Error bounds on the occupation of 3a″ in H₂CSH⁺

H₂CSH⁺ has a symmetric H₂C–S unit in the yz plane, with z pointing from C to S, and H′ turned about z by τ from the +y side. It has C–H = 1.10 Å, C–S = 1.63 Å, S–H′ = 1.37 Å, ∠HCS = 121°, ∠CSH′ = 99° and τ = 0°. Ĥ is the Coulomb Hamiltonian of 8 electrons (16 more are frozen) in 8 orbitals: 8a′² 9a′² 10a′² 2a″² of Hartree–Fock (RHF) in cc-pVDZ, and the lowest 4 of the 5 virtual combinations closest to the STO-3G space. Its rounded integrals define a finite-basis problem, not the continuum one. Energies are in mEh, with totals counted from E(RHF) = −436.834 Eh. The Fock levels are 8a′ −928 (46% on C), 9a′ −864 (41% on C), 10a′ −750 (68% on S), 2a″ −703 (72% on S), 3a″ −133 (72% on C), 11a′ 98 (46% on H′), 12a′ 212 (44% on S) and 13a′ 335 (48% on H). Percentages are uncertified weights of orbitals on sets of like atoms and, below, of vectors in excitations i → a of the RHF determinant (only the largest are listed).

ψ is the lowest of 924 ¹A′ states (in Cs), and A is the occupation of 3a″, the number of electrons in that orbital. Operators are projected on these states. Enclose ⟨A⟩ in ψ from the means E, a and standard deviations σ, Δ of Ĥ, A in trial states φ: configuration interaction truncated by excitation rank. A sharp floor under the second level may be used. Bounds are rounded outwards. Widths are taken from the printed bounds; other table entries, intermediate steps and diagnostics use unrounded values.

As an exception, ratios quoted in the text come from the printed numbers. Bounds on sin θ are rounded up, and the worst-case cos θ down.

The one-electron matrix of A has the rounded eigenvalues 0 (×7), 1. Filling the unrounded ones from either end with 4 pairs gives A₋ = 0 ≤ A ≤ A₊ = 2. The determinant is an eigenstate of A, with Δ = 0, and its σ² = 259² is 17% 2a″² → 3a″², 15% 9a′ 2a″ → 3a″ 12a′ and 7.1% 9a′ 2a″ → 3a″ 13a′. The second ¹A′ level (82% 2a″ → 3a″), rounded down, is β = 263. A verified Cholesky factorization of Ĥ − β plus a rank-one term proves that only ψ lies below it (this step needs the whole matrix, and is not timed below).

Write ψ = φ cos θ + χ sin θ, with χ ⊥ φ. Any admixture of levels above β adds to the spread of φ's energy, so (Temple, Eckart) tan θ ≤ σ/(β − E), which for CISD is 74.49/(263 + 52.4): at worst, sin θ = 0.2299 and cos θ = 0.9732. If B ⪰ 0 has mean b in φ, Cauchy–Schwarz gives ⟨B⟩ ≥ ⟨ψ|B|φ⟩²/b ≥ (b cos θ − Δ sin θ)²/b for a positive bracket (Weinhold). Here a = 0.054 and Δ = 0.2965. For B = A the bracket is 0.054×0.9732 − 0.2965×0.2299 = −0.016, which adds nothing to A₋. For B = 2 − A the bracket is 1.946×0.9732 − 0.2965×0.2299 = 1.826, so ⟨A⟩ ≤ 2 − 1.826²/1.946 ≈ 0.29.

The same steps for each trial state, with the milliseconds taken to find it, give:
φ | dimension | ms | E | σ | a | Δ | sin θ ≤ | lower | upper
RHF | 1 | <0.1 | 0.0 | 259 | 0.000 | 0 | 0.703 | A₋ | 0.99
CISD | 87 | 0.6 | −52.4 | 74.5 | 0.054 | 0.297 | 0.230 | A₋ | 0.29
CISDT | 299 | 4 | −53.6 | 56.5 | 0.059 | 0.310 | 0.176 | A₋ | 0.23
CISDTQ | 625 | 21 | −55.0 | 10.3 | 0.063 | 0.320 | 0.0325 | 0.043 | 0.086
CISDTQ5 | 837 | 49 | −55.0 | 5.64 | 0.063 | 0.321 | 0.0178 | 0.052 | 0.075
CISDTQ56 | 913 | 65 | −55.0 | 0.549 | 0.0630 | 0.321 | 0.00173 | 0.0619 | 0.0642

The width at CISDTQ56 is 3.7% of 0.0630, the distance from RHF's 0 to the uncertified true 0.0630.

Diagonalization (uncertified) gives E₀ = −55.01 and ⟨A⟩ = 0.06303, and locates the slack. For some of the trial states, the table compares the bound on sin θ that an exact E₀ would allow with the true value, and then shows what the error χ is made of and how much it changes ⟨A⟩:
φ | E − E₀ | Eckart's √((E − E₀)/(β − E₀)) | true sin θ | χ | cosine of χ and (A − a)φ | linear term, sin 2θ ⟨χ, Aφ⟩ | ⟨A⟩ − a
CISD | 2.6 | 0.091 | 0.039 | 48% triples | 0.27 | 0.0062 | 0.0086
CISDT | 1.4 | 0.066 | 0.026 | 90% quadruples | 0.19 | 0.0031 | 0.0041
CISDTQ | 0.032 | 0.010 | 0.0032 | 71% 5-fold excitations | 0.053 | 0.00011 | 0.00013
CISDTQ5 | 0.0089 | 0.0053 | 0.0016 | 97% 6-fold excitations | 0.027 | 2.8×10⁻⁵ | 3.3×10⁻⁵
CISDTQ56 | 6.3×10⁻⁵ | 0.00045 | 0.00012 | 74% 7-fold excitations | 0.0033 | 2.4×10⁻⁷ | 2.7×10⁻⁷

At CISDT, the bound on sin θ is 6.8 times the truth: it allows for an error only 318 above E₀, while the root-mean-square excitation is 2180. For CISDT, (A − a)φ is 89% doubles and χ mainly quadruples, and taking the two as parallel overstates the linear term 5.3-fold.

With CISDTQ56's sin θ ≤ 0.00173, other observables are bounded too:
observable | range | RHF | a | Δ | lower | upper
electron repulsion, Σ1/r_ij over pairs of the 8 active electrons (in Eh) | [8.7, 14.06] | 9.8627 | 9.7799 | 0.483 | 9.7782 | 9.7816
dipole moment μ_y, Σqy over all charges q, about the centre of nuclear charge (in D) | [−14.2, 12.2] | 1.168 | 1.088 | 5.18 | 1.070 | 1.107

Varying C–S, with new orbitals, CISDTQ56 gives:
C–S | β − E | σ | sin θ ≤ | range | a | Δ | lower | upper
1.40 Å | 452 | 0.351 | 0.000777 | [0, 2] | 0.04562 | 0.292 | 0.04516 | 0.04608
1.63 Å | 318 | 0.549 | 0.00173 | [0, 2] | 0.0630 | 0.321 | 0.0619 | 0.0642
1.90 Å | 207 | 0.872 | 0.00422 | [0, 2] | 0.0953 | 0.353 | 0.0923 | 0.0983
2.20 Å | 122 | 0.818 | 0.00672 | [0, 2] | 0.165 | 0.392 | 0.160 | 0.171
2.60 Å | 56 | 0.355 | 0.00631 | [0, 2] | 0.223 | 0.422 | 0.218 | 0.229

So ⟨A⟩ rises at each step from 1.40 Å to 2.60 Å.